A relativistic kinetic energy with a quartic potential in two dimensions

(a) A particle in two dimensions has H = √(p² + M²) + V with M = 2 and V = r⁴ (ħ = c = 1). Enclose its lowest energy E₀ with angular momentum ℓ = 2.
(b) As in (a), with V = 2r⁴.
(c) As in (a), with V = 9r⁴.

Bounds are rounded outwards (lower ones down, upper ones up). Gaps and percentages come from the rounded numbers as printed.

(a) Writing ψ = r²e^(2iθ)f(r) makes f a radial function in 6 dimensions, on which |p| acts as it does there. As e^(−t|p|) preserves positivity, Barta's |p| ≥ (|p|φ)/φ holds for φ > 0. On the Poisson kernel b(b² + r²)^(−7/2), and on its integral over b, |p| acts as −∂/∂b. By Cauchy–Schwarz, √(p² + M²) ≥ k|p| + M√(1 − k²) for 0 ≤ k ≤ 1.

φ = (1 + r²)^(−5/2) gives |p| ≥ 5/(1 + r²). With k = 4/5 and U = V + (4/5)(5/(1 + r²)),
  (r² + 1)(U − 17/6) = r⁶ + r⁴ − 17r²/6 + 7/6 = (r² − 2/3)²(r² + 47/24) + (3/8)(r² − 8/9)² ≥ 0
so E₀ ≥ 17/6 + 6/5 = 121/30 > 4.03.

φ = (1 + r²)^(−7/2) gives |p| ≥ (6 − r²)/(1 + r²). With k = 4/5 and U = V + (4/5)((6 − r²)/(1 + r²)),
  (r² + 1)(U − 398/135) = r⁶ + r⁴ − 506r²/135 + 50/27 = (r² − 5/6)²(r² + 8/3) + r²/540 ≥ 0
so E₀ ≥ 398/135 + 6/5 = 112/27 > 4.14.

Upper bound. The state f = e^(−a²r²/2) has ⟨H⟩ ≤ √(3a² + 4) + 12/a⁴, by concavity of the root. That is least near a = 2.00, and a = 2 gives E₀ ≤ 4 + 3/4 = 19/4 = 4.75.

So 4.14 ≤ E₀ ≤ 4.75, a gap of 23% of the height above M + min V (2.65). Numerically (uncertified) E₀ ≈ 4.653. On the same scale the lower bounds 4.03 and 4.14 miss it by 24% and 19%, and the upper by 3.7%.

(b) φ = (4/9 + r²)^(−5/2) gives |p| ≥ (10/3)/(4/9 + r²). With k = 4/5 and U = V + (4/5)((10/3)/(4/9 + r²)),
  (9r² + 4)(U − 13/4) = 18r⁶ + 8r⁴ − 117r²/4 + 11 = 18r²(r² − 1/2)² + 26(r² − 135/208)² + 79/1664 ≥ 0
so E₀ ≥ 13/4 + 6/5 = 89/20 = 4.45.

φ = (1 + r²)^(−7/2) gives |p| ≥ (6 − r²)/(1 + r²). With k = 4/5 and U = V + (4/5)((6 − r²)/(1 + r²)),
  (r² + 1)(U − 17/5) = 2r⁶ + 2r⁴ − 21r²/5 + 7/5 = 2r²(r² − 1/2)² + 4(r² − 47/80)² + 31/1600 ≥ 0
so E₀ ≥ 17/5 + 6/5 = 23/5 = 4.6.

Upper bound. The state f = e^(−a²r²/2) has ⟨H⟩ ≤ √(3a² + 4) + 24/a⁴, by concavity of the root. That is least near a = 2.28, and a = 7/3 gives E₀ ≤ √183/3 + 1944/2401 < 5.32.

So 4.60 ≤ E₀ ≤ 5.32, a gap of 23% of the height above M + min V (3.20). Numerically (uncertified) E₀ ≈ 5.195. On the same scale the lower bounds 4.45 and 4.60 miss it by 23% and 19%, and the upper by 3.9%.

(c) φ = (1/4 + r²)^(−5/2) gives |p| ≥ (5/2)/(1/4 + r²). With k = 12/13 and U = V + (12/13)((5/2)/(1/4 + r²)),
  (4r² + 1)(U − 59/12) = 36r⁶ + 9r⁴ − 59r²/3 + 673/156 = 36r²(r² − 1/3)² + 33(r² − 71/198)² + 547/7722 ≥ 0
so E₀ ≥ 59/12 + 10/13 = 887/156 > 5.68.

φ = (4/9 + r²)^(−7/2) gives |p| ≥ (4 − 3r²/2)/(4/9 + r²). With k = 12/13 and U = V + (12/13)((4 − 3r²/2)/(4/9 + r²)),
  (9r² + 4)(U − 51/10) = 81r⁶ + 36r⁴ − 7587r²/130 + 834/65 = 81r²(r² − 1/3)² + 90(r² − 3/8)² + 9r²/65 + 363/2080 ≥ 0
so E₀ ≥ 51/10 + 10/13 = 763/130 > 5.86.

Upper bound. The state f = e^(−a²r²/2) has ⟨H⟩ ≤ √(3a² + 4) + 108/a⁴, by concavity of the root. That is least near a = 3.06, and a = 3 gives E₀ ≤ √31 + 4/3 < 6.91.

So 5.86 ≤ E₀ ≤ 6.91, a gap of 22% of the height above M + min V (4.71). Numerically (uncertified) E₀ ≈ 6.712. On the same scale the lower bounds 5.68 and 5.86 miss it by 22% and 18%, and the upper by 4.2%.